An exciton in a dielectric quantum well

Both carriers lie in the midplane of a slab of width L = 0.5, with 3/2 times its surroundings' permittivity, so v = 1/r + 2Σ 0.2ⁿ/√(r² + 0.25n²) over n ≥ 1. In excitonic units the relative motion in the continuum plane has H = −½∇² + V, with V = −v. Enclose E, the second level with angular momentum m = 0.

Bounds are rounded outwards (lower ones down, upper ones up), and coefficients so as to lower each tangent and raise the parabola. Gaps and percentages come from the printed numbers.

Near 0, v ≈ 1/r + 0.8926, and far out v ≈ 1.5/r − (15/128)/r³. Since V ≥ −1.5/r, the Coulomb level with one node, n = 3/2, gives E ≥ −1.5²/(2·1.5²) = −1/2. V is convex in 1/r, so it lies above its tangent at r = 1.6, −0.0376 − 1.404/r. Hence E ≥ −0.0376 − 1.404²/(2·1.5²) ≥ −0.4757. V is concave in r², so it lies below the parabola −0.3736 + 0.003451r² that touches at r = 6. Its frequency is ω = √0.006902, so E ≤ −0.3736 + 3ω ≤ −0.1243.

Some values, each from the unrounded v:
r | r·v | V | tangent | parabola
0.08 | 1.07 | −13.4 | −17.6 | −0.374
0.3 | 1.23 | −4.11 | −4.72 | −0.373
0.7 | 1.38 | −1.97 | −2.04 | −0.372
1 | 1.42 | −1.42 | −1.44 | −0.370
2 | 1.48 | −0.738 | −0.740 | −0.360
3 | 1.49 | −0.496 | −0.506 | −0.343
4 | 1.49 | −0.373 | −0.389 | −0.318
7 | 1.50 | −0.214 | −0.238 | −0.205
10 | 1.50 | −0.150 | −0.178 | −0.0285

Temple's E ≥ ⟨H⟩ − variance/(ρ − ⟨H⟩) needs a floor ρ under all but two levels of m = 0. The tangent at r = 4.3, with n = 5/2, gives −0.0028 − 1.483²/(2·2.5²) ≥ −0.1788. That is used as ρ.

Lehmann's and Ritz's bounds from (1 + (α − 2)r)exp(−αr), with a geometric sequence of α chosen afresh in each row. The moments (uncertified) are Ritz's, and the variance is that of the mixture with the highest Temple bound. Gaps are relative to the binding at the best upper bound.
functions | first α | ratio | ⟨r⟩ | ⟨v⟩ | variance | lower | upper | gap/binding | seconds, given the α
2 | 0.88 | 2 | 2.82 | 0.774 | 2.6e-4 | −0.4161 | −0.4149 | 0.0029 | 0.05
3 | 0.88 | 1.5 | 2.77 | 0.795 | 2.5e-5 | −0.41527 | −0.41515 | 2.9e-4 | 0.02
4 | 0.9 | 2 | 2.76 | 0.798 | 9.8e-6 | −0.415197 | −0.415155 | 1.0e-4 | 0.03
6 | 0.6 | 1.5 | 2.77 | 0.796 | 3.8e-7 | −0.4151647 | −0.4151635 | 2.9e-6 | 0.03
9 | 0.9 | 1.3 | 2.77 | 0.796 | 5.1e-9 | −0.415163797 | −0.415163775 | 5.3e-8 | 0.06

So −0.415163797 ≤ E ≤ −0.415163775. Half of the variance comes from r < 0.78 with two functions, and from r < 0.70 with 9. Relative to the binding energy, the earlier lower bounds fall short of the best upper one by 20% (Coulomb) and 15% (tangent).

Varying L:
L | tangent | parabola | lower | upper
0.175 | −0.497 | −0.1248 | −0.44709 | −0.44708
0.35 | −0.4866 | −0.1246 | −0.42692 | −0.42691
0.5 | −0.4757 | −0.1243 | −0.41517 | −0.41516
0.7 | −0.4606 | −0.1238 | −0.40278 | −0.40277
1.4 | −0.4126 | −0.1214 | −0.37118 | −0.37117